Sturm sequences for two spins 4 in opposite fields

Two spins 4 with total Sᶻ = 0 have H = JS₁ᶻS₂ᶻ + b(S₁ᶻ − S₂ᶻ) + g(S₁⁺S₂⁻ + h.c.). Enclose the two lowest levels E₀ and E₁ for
  (a) J = −1, b = −1, g = 2
  (b) J = −1, b = −6, g = 1
  (c) J = 2, b = −1, g = 2
  (d) J = −1, b = 4, g = 2

Bounds are rounded outwards (lower ones down, upper ones up). Percentages come from the rounded numbers as printed, and are rounded up.

(a) In the states with S₁ᶻ = k − 4, for k = 0 to 8, H is tridiagonal, and the squared element from k to k + 1 is cₖ = g²(k + 1)²(8 − k)². The diagonal is d = (24, 15, 8, 3, 0, −1, 0, 3, 8), and c = (256, 784, 1296, 1600, 1600, 1296, 784, 256). With √c ≤ (16, 28, 36, 40, 40, 36, 28, 16), Gershgorin gives E₀ ≥ −80. Gaussian elimination writes H − E as a sum of squares, weighted by the pivots q₀ = d₀ − E and qₖ₊₁ = dₖ₊₁ − E − cₖ/qₖ. By Sylvester's law of inertia, as many are negative as there are levels below E. They are exact fractions, shown rounded:
E | pivots (rounded) | levels below E
−68 | 92.00, 80.22, 66.23, 51.43, 36.89, 23.63, 13.15, 11.38, 53.51 | 0
−67 | 91.00, 79.19, 65.10, 50.09, 35.06, 20.36, 3.35, −163.82, 76.56 | 1
−43 | 67.00, 54.18, 36.53, 10.52, −109.07, 56.67, 20.13, 7.05, 14.71 | 1
−42 | 66.00, 53.12, 35.24, 8.22, −152.53, 51.49, 16.83, −1.58, 211.65 | 2
So −68 < E₀ < −67 and −43 < E₁ < −42. E₁ − E₀ is 25 to within 4.0%.

(b) The diagonal is d = (64, 45, 28, 13, 0, −11, −20, −27, −32), and c = (64, 196, 324, 400, 400, 324, 196, 64). With √c ≤ (8, 14, 18, 20, 20, 18, 14, 8), Gershgorin gives E₀ ≥ −52.
E | pivots (rounded) | levels below E
−46.3 | 110.30, 90.72, 72.14, 54.81, 39.00, 25.04, 13.36, 4.63, 0.48 | 0
−46.2 | 110.20, 90.62, 72.04, 54.70, 38.89, 24.91, 13.20, 4.35, −0.53 | 1
−35.5 | 99.50, 79.86, 61.05, 43.19, 26.24, 9.26, −19.51, 18.55, 0.05 | 1
−35.4 | 99.40, 79.76, 60.94, 43.08, 26.12, 9.08, −20.27, 18.07, −0.14 | 2
So −46.3 < E₀ < −46.2 and −35.5 < E₁ < −35.4. E₁ − E₀ is 10.8 to within 1.0%.

(c) The diagonal is d = (−24, −12, −4, 0, 0, −4, −12, −24, −40), and c = (256, 784, 1296, 1600, 1600, 1296, 784, 256). With √c ≤ (16, 28, 36, 40, 40, 36, 28, 16), Gershgorin gives E₀ ≥ −80.
E | pivots (rounded) | levels below E
−73.4 | 49.40, 56.22, 55.45, 50.03, 41.42, 30.77, 19.28, 8.74, 4.11 | 0
−73.3 | 49.30, 56.11, 55.33, 49.88, 41.22, 30.48, 18.79, 7.57, −0.53 | 1
−58.6 | 34.60, 39.20, 34.60, 21.14, −17.07, 148.32, 37.86, 13.89, 0.17 | 1
−58.5 | 34.50, 39.08, 34.44, 20.87, −18.17, 142.54, 37.41, 13.54, −0.40 | 2
So −73.4 < E₀ < −73.3 and −58.6 < E₁ < −58.5. E₁ − E₀ is 14.8 to within 0.7%.

(d) The diagonal is d = (−16, −15, −12, −7, 0, 9, 20, 33, 48), and c = (256, 784, 1296, 1600, 1600, 1296, 784, 256). With √c ≤ (16, 28, 36, 40, 40, 36, 28, 16), Gershgorin gives E₀ ≥ −83.
E | pivots (rounded) | levels below E
−71.1 | 55.10, 51.45, 43.86, 34.55, 24.79, 15.57, 7.87, 4.45, 61.57 | 0
−71 | 55.00, 51.35, 43.73, 34.36, 24.44, 14.53, 1.83, −325.49, 119.79 | 1
−46.8 | 30.80, 23.49, 1.42, −871.79, 48.64, 22.90, 10.21, 3.02, 10.09 | 1
−46.7 | 30.70, 23.36, 1.14, −1097.01, 48.16, 22.48, 9.04, −7.03, 131.11 | 2
So −71.1 < E₀ < −71 and −46.8 < E₁ < −46.7. E₁ − E₀ is 24.3 to within 0.5%.